A moment hierarchy for spins 1 on a 13-site fragment of the face-centred cubic lattice

All 13 sites have spin s = 1. H = Σ J Sᵢ·Sⱼ over 24 bonds:
J = 1 on 1–2, 1–5, 1–7, 2–5, 2–7, 2–8, 2–9, 3–6, 3–8, 4–9, 4–10, 5–7, 5–8, 5–11, 6–8, 7–9, 7–11, 8–9, 8–11, 9–10, 9–11, 11–12, 11–13, 12–13
It has 1,594,323 states and 48 site symmetries. Enclose its ground-state energy E₀.

Bounds are rounded outwards (lower ones down, upper ones up). Gaps and percentages come from the printed bounds.

Luttinger–Tisza. As a matrix, J + diag(μ) ⪰ 0 for μ = 0.99 on {1}, 2.05 on {2,5,7}, 1.01 on {3,4,6,10,12,13} and 2.96 on {8,9,11}. Then H + ½Σ μSᵢ² is a sum of squares, and E₀ ≥ −½Σ μ s(s+1) = −½(0.99×2 + 3×2.05×2 + 6×1.01×2 + 3×2.96×2) ≥ −22.080. With s² instead, unentangled states have ⟨H⟩ ≥ −11.040.

Or split H into solvable pieces and their symmetry images, and add up the minima. S(A) sums the spins on the sites A:
  0.5 S(1,2,5,7)² ≥ 0
  0.5 S(2,8,9)² ≥ 0; likewise S(5,8,11)² and S(7,9,11)²
  0.5 S(3,6,8)² ≥ 0; likewise S(4,9,10)² and S(11,12,13)²
Subtract the squares' s(s+1) terms, 11×2 = 22. So E₀ ≥ −22.

From above, couple spins of sizes a and b to c (a ⊗ b → c), step by step. In a coupled state Sᵢ acts as gᵢS(A) (projection theorem), with g = 1 at first. Joining A to B adds the energy K times the product S(A)·S(B), where K = Σ J gᵢgⱼ over the bonds between them:
  Align S(2,11) to 2: g = 1/2.
  Align S(5,9) to 2: g = 1/2.
  S₁ with S₇, 1 ⊗ 1 → 1: product (2 − 2 − 2)/2 = −1, K = 1, energy −1; g scales by 1/2 and 1/2.
  S₁₂ with S₁₃, 1 ⊗ 1 → 0: product (0 − 2 − 2)/2 = −2, K = 1, energy −2.
  S(1,7) with S₈, 1 ⊗ 1 → 2: product (6 − 2 − 2)/2 = 1, K = 0, energy 0; g scales by 1/2 and 1/2.
  S₃ with S₆, 1 ⊗ 1 → 0: product (0 − 2 − 2)/2 = −2, K = 1, energy −2.
  S₄ with S₁₀, 1 ⊗ 1 → 0: product (0 − 2 − 2)/2 = −2, K = 1, energy −2.
  S(2,11) with S(5,9), 2 ⊗ 2 → 2: product (6 − 6 − 6)/2 = −3, K = 4×1×(1/2)×(1/2) = 1, energy −3; g scales by 1/2 and 1/2.
  S(1,7,8) with S(2,5,9,11), 2 ⊗ 2 → 0: product (0 − 6 − 6)/2 = −6, K = 6×1×(1/4)×(1/4) + 4×1×(1/4)×(1/2) = 0.875, energy −5.25.
So E₀ ≤ −1 − 3×2 − 3 − 5.25 = −15.25, with S = 0.

Matrix-product states of spin 0 keeping 10, 30 and 51 multiplets (2 s) certify E₀ ≤ −16.226, −16.291 and −16.291. From below, minimize ⟨H⟩ over moments that obey ⟨O†O⟩ ≥ 0 for O in a growing span of operators, and two commutator conditions that any ground state meets. Quadratics are Sᵢ·Sⱼ, Sᵢ×Sⱼ and the symmetric traceless tensors SᵢᵃSⱼᵇ (also with i = j). Gaps are relative to the best trial energy, −16.291:
  the identity and the 13 spins, which is Luttinger–Tisza with the best μ (13 moments, <0.1 s): E₀ ≥ −21.995, gap 35%
  + quadratics on the 24 bonds (133 moments, <0.1 s): E₀ ≥ −17.310, gap 6.3%
  + quadratics on 54 pairs within distance 2 (243 moments, 0.2 s): E₀ ≥ −17.091, gap 4.9%
  + quadratics on all 78 pairs (274 moments, 0.3 s): E₀ ≥ −17.055, gap 4.7%
  + ⟨[H, Sᵢ·Sⱼ×Sₖ]⟩ = 0 (274 moments, 0.2 s): E₀ ≥ −17.031, gap 4.5%
  + ⟨[O†, [H, O]]⟩ ≥ 0 (274 moments, 0.9 s): E₀ ≥ −16.959, gap 4.1%
  + Sᵢ(Sⱼ·Sₖ) and Sᵢ·Sⱼ×Sₖ on connected sites (1256 moments, 3 s): E₀ ≥ −16.483, gap 1.2%
So −1.2680 ≤ E₀/13 ≤ −1.2531. Entanglement gains at least −11.04 + 16.291 = 5.251, and the enclosure's width, 0.192, is 3.7% of that.

The quadratics gain 4.94 in reaching −17.055. That bound falls to −17.614 (11% of the gain lost) without Sᵢ·Sⱼ, falls to −20.052 (61% of the gain lost) without Sᵢ×Sⱼ and falls to −17.088 (under 1% of the gain lost) without the tensors.

Uncertified mean ⟨Sᵢ·Sⱼ⟩ in the last relaxation (trial state in brackets), for 33 of the 78 pairs:
  distance 1: −0.667 (−0.625) on 3 pairs like 1–2, −0.452 (−0.497) on 3 pairs like 2–5, −0.649 (−0.605) on 6 pairs like 2–8, −1.024 (−1.000) on 3 pairs like 3–6, −0.777 (−0.799) on 6 pairs like 3–8, −0.498 (−0.502) on 3 pairs like 8–9
  distance 2: 0.232 (0.191) on 3 pairs like 1–8
  distance 3: −0.118 (−0.116) on 6 pairs like 1–3
The pieces' gap of 35% arises as the trial state's unrounded correlations give 0.5 S(1,2,5,7)² ≈ 0.64 against 0, 0.5 S(2,8,9)² ≈ 1.3 against 0 and 0.5 S(3,6,8)² ≈ 0.40 against 0.

With ⟨H⟩ at most the trial energy, quadratics and commutators certify that in any ground state ⟨Sᵢ·Sⱼ⟩, averaged over the 3 pairs like 2–5, is in [−0.793, 0.256], which leaves its sign open. Likewise S(S+1) ≤ 5.5, so the total spin is at most 1.